Raising a 2-RDM bound without knowing the answer: 5 electrons in 7 orbitals of CoB⁺ at 4.70 Å

CoB⁺, with its nuclei 4.70 Å apart along z. We keep 5 electrons in 7 localized ROHF/def2-TZVP orbitals of the doublet, and freeze the other 26. Filled in the mean field: 1 = s(B), 2 = dxy(Co). Half filled: 3 = pz(B). Empty: 4 = px(B), 5 = py(B), 6 = s(Co), 7 = dz²(Co).

H = Σ h_pq E_pq + ½ Σ (pq|rs)(E_pq E_rs − δ_qr E_ps), where E_pq = a_p†a_q + b_p†b_q, and a and b annihilate up and down electrons. Our bounds are for this finite model, defined by these rounded integrals, with h_pq = h_qp, (pq|rs) = (qp|rs) = (rs|pq) and all others zero. All energies are in millihartree.
h11 = −1691, h22 = −1904, h33 = −1433, h44 = −1451, h55 = −1451, h66 = −1276, h77 = −1913, h13 = 15, h16 = 18, h17 = 1, h36 = −21, h37 = 7, h67 = −5
(11|11) = 461, (11|22) = 114, (11|33) = 427, (11|44) = 452, (11|55) = 452, (11|66) = 122, (11|77) = 116, (22|22) = 890, (22|33) = 119, (22|44) = 110, (22|55) = 110, (22|66) = 360, (22|77) = 828, (33|33) = 432, (33|44) = 407, (33|55) = 407, (33|66) = 125, (33|77) = 121, (44|44) = 480, (44|55) = 430, (44|66) = 118, (44|77) = 112, (55|55) = 480, (55|66) = 118, (55|77) = 112, (66|66) = 276, (66|77) = 361, (77|77) = 920
(13|13) = 89, (14|14) = 94, (15|15) = 94, (16|16) = 3, (26|26) = 8, (27|27) = 41, (34|34) = 23, (35|35) = 23, (36|36) = 9, (45|45) = 25, (46|46) = 1, (56|56) = 1, (67|67) = 8
(11|13) = −2, (11|16) = −15, (11|17) = −2, (11|36) = 43, (11|37) = 7, (11|67) = 3, (22|13) = −16, (22|16) = 4, (22|17) = 2, (22|36) = −26, (22|37) = −9, (22|67) = −3, (33|13) = 19, (33|16) = −9, (33|17) = −2, (33|36) = 42, (33|37) = 6, (33|67) = 3, (44|13) = 11, (44|16) = −13, (44|17) = −2, (44|36) = 40, (44|37) = 6, (44|67) = 3, (55|13) = 11, (55|16) = −13, (55|17) = −2, (55|36) = 40, (55|37) = 6, (55|67) = 3, (66|13) = −16, (66|16) = 2, (66|17) = 1, (66|36) = −18, (66|37) = −4, (66|67) = −1, (77|13) = −16, (77|16) = 4, (77|17) = 2, (77|36) = −27, (77|37) = −10, (77|67) = 1
(13|16) = 12, (13|17) = 2, (13|36) = 3, (13|37) = 1, (13|67) = −1, (14|34) = 7, (14|46) = −3, (14|47) = −1, (15|35) = 7, (15|56) = −3, (15|57) = −1, (16|36) = −2, (23|26) = −1, (26|27) = −3, (34|46) = 3, (34|47) = 1, (35|56) = 3, (35|57) = 1, (36|37) = 2, (37|67) = −1

We want a good lower bound on the energy E of the lowest doublet, and will compare with a trial state only at the end. The variational 2-RDM (two-electron reduced density matrix) lower bound, or bootstrap, is a semidefinite program. Its unknowns are the one- and two-body moments (expectation values), and it minimizes ⟨H⟩ under conditions that the true state meets. The moments that it finds, the minimizer, need not be those of any state. They can be taken real, and averaged over spin rotations and the changes of orbitals' signs that leave H unchanged. For an open shell, averaging over rotations makes the program smaller but the bound weaker. We start with the sum rules ⟨N⟩ = 5, ⟨E_pq N⟩ = 5⟨E_pq⟩ and ⟨S²⟩ = ¾, and with ⟨O†O⟩ ≥ 0 for every O that removes two electrons (the P condition), adds two (Q) or moves one (G). At each step we try further conditions, going on to larger ones, up to a limit, if none gains much. We shortlist them by their results, and from that list keep the cheapest that gains at least nine tenths as much as the best.

For orbital 1, say, n1 = E11, m1 = 2 − n1, q1 = n1 − 1, S1 is its spin, and s1 and d1 project on single and double occupation. Numbers are computed in floating point unless they are called proved. Proved bounds are rounded outwards. Unproved energies and gains can be off by 1 in their last digit, as we round them so that they add up. Working uses the printed numbers, an expectation value given without working uses the unrounded moments, and a 0 may be a small number rounded.

Step 1. P, Q and G give −5967.681. We show a few of the moments, rounded, in units of 10⁻⁴.
moment | meaning | minimizer
q3 | excess electrons in pz(B) | −2872
n6 | electrons in s(Co) | 2288
m1 | holes in s(B) | 1973
q3n6 | excess electrons in pz(B) times electrons in s(Co) | −2202
m1n4 | holes in s(B) times electrons in px(B) | 1796
m1n5 | holes in s(B) times electrons in py(B) | 1796
S3·S7 | spin correlation of pz(B) and dz²(Co) | −4569
S2·S3 | spin correlation of dxy(Co) and pz(B) | −4414
S2·S7 | spin correlation of dxy(Co) and dz²(Co) | 2469
E41² | a pair from s(B) to px(B) | −3711
E51² | a pair from s(B) to py(B) | −3711
E31² | a pair from s(B) to pz(B) | −1634

Erdahl's T1 condition is ⟨O†O + OO†⟩ ≥ 0 for any sum O of products of three annihilators. The three-body terms cancel. T2 is like T1, but for products of a creator followed by two annihilators. The negative eigenvalues of the whole T1 matrix, over spin orbitals, add up to −2538 in those units, with most weight on products of the orbitals 134 (19%), 135 (19%), 677 (10%) and 267 (10%). Those of T2 add up to −25158, led by 3†37 (13%), 3†23 (12%), 1†13 (6%) and 1†17 (6%).

To find the numbered tests, we scan thousands of simple inequalities at the minimizer, and pick a few that it breaks, favouring short ones with a large estimated gain.

(1) The spin of pz(B) can couple to s(B) only while that holds one electron, and S1·S3 is −¾ in a singlet and ¼ in a triplet. So S1·S3 ≤ ¼ s1.
⟨¼ s1 − S1·S3⟩ = ¼(98) − 347 = −322.5, which is impossible.

(2) X = 2 q2 + n6 + q7 takes integer values, so X² ≥ X.
⟨X⟩ = ⟨2 q2 + n6 + q7⟩ = 2(−106) + 2288 + (−118) = 1958
⟨X²⟩ = ⟨5 + n6 − 4 s2 + 2 d6 − s7 + 4 q2n6 + 4 q2q7 + 2 n6q7⟩ = 50000 + 2288 − 4(9894) + 2(3) − 9881 + 4(−442) + 4(105) + 2(−439) = 611
⟨½X(X − 1)⟩ = ½(611) − ½(1958) = −673.5, which is impossible.

T2′ extends T2 by letting each of its two squares add its own single annihilators, on any of the same orbitals, to O. Braces limit O to some orbitals. Three sets in braces give the orbitals for each of O's three factors. Doublet or quartet limits O to that spin. We can ask that a few orbitals have a positive reduced density matrix, with only the electron numbers and spins that the other orbitals can complete. Its higher moments are new unknowns, shared with any other condition on those orbitals.
A condition's cost is its number of Lagrange multipliers: one for an equation or inequality, and r(r + 1)/2 for each spin block with r rows, which makes 3724 for P, Q and G. Its least eigenvalue is that of its matrix at the current minimizer, in the moments' units, with a row for each distinct product of operators. Its gain is the rise in the bound when we add it and solve again. A density matrix has a row for each allowed state. Higher moments are chosen to make the least eigenvalue as large as possible, even where kept conditions share them.
To search for good orbitals for a type of condition, we estimate the gains of many choices, solve with up to three of the most promising, and list the best. Other candidates may just take the orbitals of a numbered test. In all we solve with 15 conditions, and list 8.
condition | cost | least eigenvalue | gain
(1) alone | 1 | – | 0.764
T1 on {2,6,7} | 37 | −116 | 1.377
(1) for every choice of orbitals | 42 | – | 2.914
T1 on {2,7}{2,7}{2,3,6} | 58 | −119 | 1.463
T2′ on {1,3} | 81 | −528 | 0.910
density matrix of {2,6,7} | 104 | −13 | 5.316
quartet T2 on {1,2,3,7} | 300 | −799 | 2.600
T2′ on {1}†{1,3}{2,3,5,7} | 353 | −527 | 2.217
We keep the density matrix of {2,6,7}, and the bound rises to −5962.365.

Step 2. The unit is now 10⁻³. From here on we mostly pick moments that have changed a lot, or that a test below depends on.
moment | meaning | last minimizer | minimizer
n6 | electrons in s(Co) | 229 | 13
S1·S3 | spin correlation of s(B) and pz(B) | 35 | 38
S1·S7 | spin correlation of s(B) and dz²(Co) | −47 | −55
S2·S3 | spin correlation of dxy(Co) and pz(B) | −441 | −294
E73 | an electron from pz(B) to dz²(Co) | −33 | −58

The negative eigenvalues of T1 add up to −319, led by 237 (24%), 134 (12%), 135 (12%) and 377 (9%). Those of T2 add up to −1605, led by 1†17 (9%), 1†13 (9%), 3†37 (8%) and 7†27 (7%).

(3) An odd number of electrons in dz²(Co) leaves a net spin. With Y = q7 and T = 2 S1 + S7, Y + 2Tz is odd, so its square is at least 1, and averaging over rotations gives 3Y² + 4T² ≥ 3.
⟨Y²⟩ = ⟨1 − s7⟩ = 1000 − 997 = 3
⟨T²⟩ = ⟨3 s1 + ¾ s7 + 4 S1·S7⟩ = 3(8) + ¾(997) + 4(−55) ≈ 552
⟨3Y² + 4T² − 3⟩ = 3(3) + 4(552) − 3000 = −783, which is impossible.

(4) W = S1·S7 − 3 S1·S3 vanishes unless s(B) has an unpaired electron. If only orbital 7 has one too, W ≥ −¾, and if only 3 has, W ≥ −¾. If both have, W is −½ in the quartet and ½ ± ½√13 in the doublets. So, rounding down, W ≥ −(11/8) s1.
⟨(11/8) s1 + S1·S7 − 3 S1·S3⟩ = (11/8)(8) + (−55) − 3(38) = −158, which is impossible.

The stability condition is ⟨[O†, [H, O]]⟩ ≥ 0 for every combination O of the E_pq, which keeps N and S and so can't lower the energy.
We solve with 20 conditions, and list 11.
condition | cost | least eigenvalue | gain
(4) alone | 1 | – | 0.699
density matrix of {1,7} | 15 | −8.1 | 0.189
(3) for every choice of orbitals | 42 | – | 0.548
(1) for every choice of orbitals | 42 | – | 5.219
quartet T2 on {1,2,7} | 45 | −33 | 0.531
T1 on {5}{1,4}{1,3,7} | 81 | −19 | 1.090
(4) for every choice of orbitals | 210 | – | 3.436
T1 on {1,3,4,5} | 220 | −18 | 1.286
T2′ on {1,3}†{1}{3,4,5} | 231 | −53 | 5.904
T2′ on {1,3,5} | 606 | −54 | 3.370
stability condition | 1225 | – | 0.000
The last addition has raised the gain of (1) for every choice of orbitals from 2.914 to 5.219. We keep T2′ on {1,3}†{1}{3,4,5}, and the bound rises to −5956.461.

Step 3.
moment | meaning | last minimizer | minimizer
m1 | holes in s(B) | 194 | 153
q3 | excess electrons in pz(B) | −188 | −82
s3 | pz(B) singly occupied | 801 | 914
S1·S2 | spin correlation of s(B) and dxy(Co) | −20 | −53
E63 | an electron from pz(B) to s(Co) | −18 | −41

The negative eigenvalues of T1 add up to −309, led by 237 (36%), 147 (7%), 157 (7%) and 145 (6%). Those of T2 add up to −2072, led by 1†12 (6%), 7†27 (6%), 1†17 (6%) and 7†23 (5%).

(5) The spin of s(B) can't pair fully with dxy(Co) and dz²(Co) at once. They have spin j ≤ 1, and its product with a spin ½ is at least −(j + 1)/2. So S1·(S2 + S7) ≥ −s1.
⟨s1 + S1·S2 + S1·S7⟩ = 14 + (−53) + (−37) = −76, which is impossible.

We solve with 22 conditions, and list 11.
condition | cost | least eigenvalue | gain
quartet T2 on {1}†{1}{2,3,6,7} | 10 | −28 | 0.121
(1) for every choice of orbitals | 42 | – | 0.202
density matrix of {1,2,7} | 104 | −2.4 | 0.152
quartet T2 on {1}†{1,3,4,6,7}{2,3,4,6,7} | 120 | −29 | 0.201
T2 on {1,2,6}†{1,3}{3,7} | 276 | −54 | 0.483
T1 on {1,7}{2,4}{2,3,4,5} | 355 | −53 | 0.383
T2′ on {1,3,6} | 606 | −14 | 0.367
T1 on {1,2,3,6,7} | 875 | −59 | 0.360
T2′ on {1,2,3,7}†{2,7}{1,2,7} | 898 | −53 | 0.491
T2 on {1,2,6}†{1,3}{1,2,3,4,6,7} | 2208 | −54 | 0.695
T1 on {1,2,3,4,5,7} | 2695 | −55 | 0.514
The last addition has cut the gain of (1) for every choice of orbitals from 5.219 to 0.202. We keep T2 on {1,2,6}†{1,3}{1,2,3,4,6,7}, and the bound rises to −5955.766.

We stop here, as the conditions' gains have become small next to their total so far.

How much is still missing? The bound has risen by 11.915, while the sum of T2's negative eigenvalues, in units of 10⁻³, has gone from −2516 to −1144. But that sum can't see what T2 itself misses, so a small one doesn't mean a small gap. To know, we need an upper bound.
A configuration lists the number of electrons in each orbital. The upper bound comes from a trial state, here the lowest doublet eigenvector, at −5951.437. Its main configurations, with their weights rounded down, are 2110001 94.5%, 0112001 2.6%, 0110201 2.6%, 2120000 0.07%, 1102001 0.04%, 1100201 0.04%. So the gap was 16.244 and is now 4.329, with 73% of it closed.

These three additions cost 2543. Leaving out each addition in turn would lose 5.919, 3.563 and 0.695. For comparison, P, Q and G would leave 13.236 with all of T1 at a cost of 6958, or 3.757 with all of T2′ at a cost of 74781.

For the member of the multiplet with Sz = S, which S₊ annihilates, instead of the average over rotations, P, Q and G alone would cost 10675 and leave an energy gap of 13.804.

For the conditions that we kept, the Lagrange multipliers write H as a constant plus terms with nonnegative expectation values (a sum-of-squares certificate, too long to print). Rounding them and the trial state, checking in exact arithmetic and rounding the result outwards proves −5955.766 ≤ E ≤ −5951.436.
Evaluating the certificate in the trial state shows where the remaining gap is, rounded so as to add up: 1.431 in P, 1.857 in Q, 0.667 in G, 0.179 in the density matrix of {2,6,7}, 0.102 in T2′ on {1,3}†{1}{3,4,5} and 0.093 in T2 on {1,2,6}†{1,3}{1,2,3,4,6,7}.